Lehmann's bounds on two ¹Σ⁺ levels of BLiH⁷⁺ (line, R = 1.5 bohr)

Two electrons move in the continuum around fixed nuclei: Li, B and H lie on a line in that order, with spacing R, where R = 1.5. In atomic units Ĥ = h₁ + h₂ + 1/r₁₂, with h = −∇²/2 − 3/r_Li − 5/r_B − 1/r_H. Energies omit the nuclear repulsion, 5/1.5 + 15/1.5 + 3/3 ≈ 14.333. The point group is C∞v, of whose rotations about the z axis only multiples of 45° are used to sort the states. In the sector ¹Σ⁺ (totally symmetric), the levels are E₀ ≤ E₁ ≤ …, with each multiplet counted once. Enclose the lowest few together.

Energy bounds are rounded outwards (lower ones and ρ down, upper ones up), and certified gaps are rounded up. The height above E₀ and its percentage come from the printed bounds.

The states of h below −1.85 are counted by the eigenvalues above 1 of its Birman–Schwinger kernel. Expanding that in 1950 Sturmians, with a bound on the rest, shows that eigenvalue number 32 is at most 0.98, so there are only 31: 11×σ + 6×π + 3×δ + φ. Gaussian orbitals |i⟩ approximate those, and 4×σ + 2×π more allow for correlation. Bounds on their residuals prove h ≥ Σ eᵢ|i⟩⟨i| − 1.85(1 − P), where P projects on all 39. These are the main ones used below, with their radius about the centre of charge, their mean inverse distance from each kind of centre (which shows where they sit) and their e:

orbital | √⟨r²⟩ | ⟨1/r_Li⟩ | ⟨1/r_B⟩ | ⟨1/r_H⟩ | e
1σ | 0.476 | 0.67 | 5.00 | 0.66 | −15.184
2σ | 1.18 | 2.86 | 0.78 | 0.35 | −8.316
3σ | 1.16 | 0.94 | 1.28 | 0.84 | −5.619
4σ | 1.3 | 0.83 | 1.34 | 0.69 | −5.393
5σ | 1.9 | 0.70 | 0.67 | 0.76 | −3.768
6σ | 2.1 | 0.68 | 0.67 | 0.86 | −3.314
7σ | 2.3 | 0.51 | 0.66 | 0.56 | −2.891

Without repulsion a configuration has its bare energy, the sum of its e. A state with an electron outside P is only known to lie above −15.184 − 1.85 = −17.034, a ceiling on every bound from these orbitals. Bazley's projection restores part of the repulsion: by Cauchy–Schwarz, 1/r₁₂ is at least the operator that is (Q r₁₂ Q)⁻¹ on a set Q of configurations and 0 elsewhere, so that replacement lowers every level.

Alone in Q, a configuration is lifted by 1/⟨r₁₂⟩, which is less than its true ⟨1/r₁₂⟩, while the others stay at their bare energies. The lowest few are:

sector | configuration | bare | ⟨r₁₂⟩ | bare + 1/⟨r₁₂⟩ | ⟨1/r₁₂⟩
¹Σ⁺ | (1σ)² | −15.184 − 15.184 = −30.368 | 0.4378 | −28.08 | 3.13
¹Σ⁺ | 1σ 2σ | −15.184 − 8.316 = −23.500 | 1.456 | −22.81 | 0.781
¹Σ⁺ | 1σ 3σ | −15.184 − 5.619 = −20.803 | 1.026 | −19.83 | 1.33
¹Σ⁺ | 1σ 4σ | −15.184 − 5.393 = −20.577 | 1.179 | −19.73 | 1.24
¹Σ⁺ | 1σ 5σ | −15.184 − 3.768 = −18.952 | 1.839 | −18.41 | 0.673
¹Σ⁺ | 1σ 6σ | −15.184 − 3.314 = −18.498 | 2.025 | −18.00 | 0.656
¹Σ⁺ | 1σ 7σ | −15.184 − 2.891 = −18.075 | 2.071 | −17.59 | 0.646

That projection supplies a ρ ≤ Eₙ. Take the lowest n Ritz functions ψ of K correlated Gaussians, with upper bounds λ and residuals r = (Ĥ − λ)ψ. If their matrix of (Ĥ − x)(Ĥ − ρ) has k negative eigenvalues, then at least k levels lie between x and ρ, so Eₙ₋ₖ > x. That is Lehmann's bound. Even with half its kinetic energy, h is certified to stay above −32. So with T the electrons' kinetic energy and any s > 0, Ĥ + c ≥ (T + s)/2 for c = 64 + s/2. Dividing the product by Ĥ + c gives a weighted bound, in which (ρ + c)μ takes the place of ‖r‖² when x is near λ, for a certified μ ≥ 2⟨r|(T + s)⁻¹|r⟩. For comparison, "one by one" estimates the gap from applying that to single functions from the top down, each taking as its ρ the better of the result for the level above and Bazley's bound on it.

¹Σ⁺ has 15·16/2 (σ⊗σ) + 8·9/2 (π⊗π) + 3·4/2 (δ⊗δ) + 1·2/2 (φ⊗φ) = 163 configurations. With Q made from the lowest orbitals:

orbitals | size of Q | E₀ ≥ | E₁ ≥ | E₂ ≥
1 | 1 | −28.084 | −23.500 | −20.803
2 | 3 | −28.077 | −22.808 | −20.803
3 | 6 | −28.073 | −22.790 | −20.577
5 | 7 | −28.067 | −22.790 | −20.577
8 | 13 | −27.994 | −22.781 | −19.790
12 | 25 | −27.986 | −22.771 | −19.764
18 | 47 | −27.964 | −22.770 | −19.734
31 | 94 | −27.957 | −22.766 | −19.722
35 | 126 | −27.869 | −22.762 | −19.697
39 | 163 | −27.687 | −22.751 | −19.647

Take n = 2, ρ = −19.647, s = 20 and c = 74. In brackets is each Ritz value's gap to its weighted lower bound, with both rounded outwards:

K | λ₀ | λ₁ | seconds
8 | −27.175 (2.626) | −22.517 (5.771) | 0.5
16 | −27.347 (0.502) | −22.675 (1.407) | 0.9
32 | −27.374 (0.043) | −22.710 (0.202) | 2.0
64 | −27.3762 (0.0034) | −22.715 (0.022) | 4.8
128 | −27.37645 (0.00036) | −22.7161 (0.0018) | 14
256 | −27.376472 (0.000051) | −22.71621 (0.00022) | 47

At K = 256, the certified gaps compare with the estimates from the matrix's diagonal alone:

level | ‖r‖²/(ρ − λ) | unweighted gap | μ(ρ + c)/(ρ − λ) | weighted gap | one by one
E₀ | 3.27/7.729472 ≈ 0.42 | 0.43 | 7.02×10⁻⁶·54.353/7.729472 ≈ 4.9×10⁻⁵ | 0.000051 | 7.7×10⁻⁵
E₁ | 2.83/3.06921 ≈ 0.92 | 0.93 | 1.14×10⁻⁵·54.353/3.06921 ≈ 0.00020 | 0.00022 | 0.00020

level | leading configurations (uncertified) | best enclosure | height above E₀
E₀ | (1σ)² 98% | [−27.376523, −27.376472] | —
E₁ | 1σ 2σ 99% | [−22.71643, −22.71621] | [4.660042, 4.660313] (±0.0029%)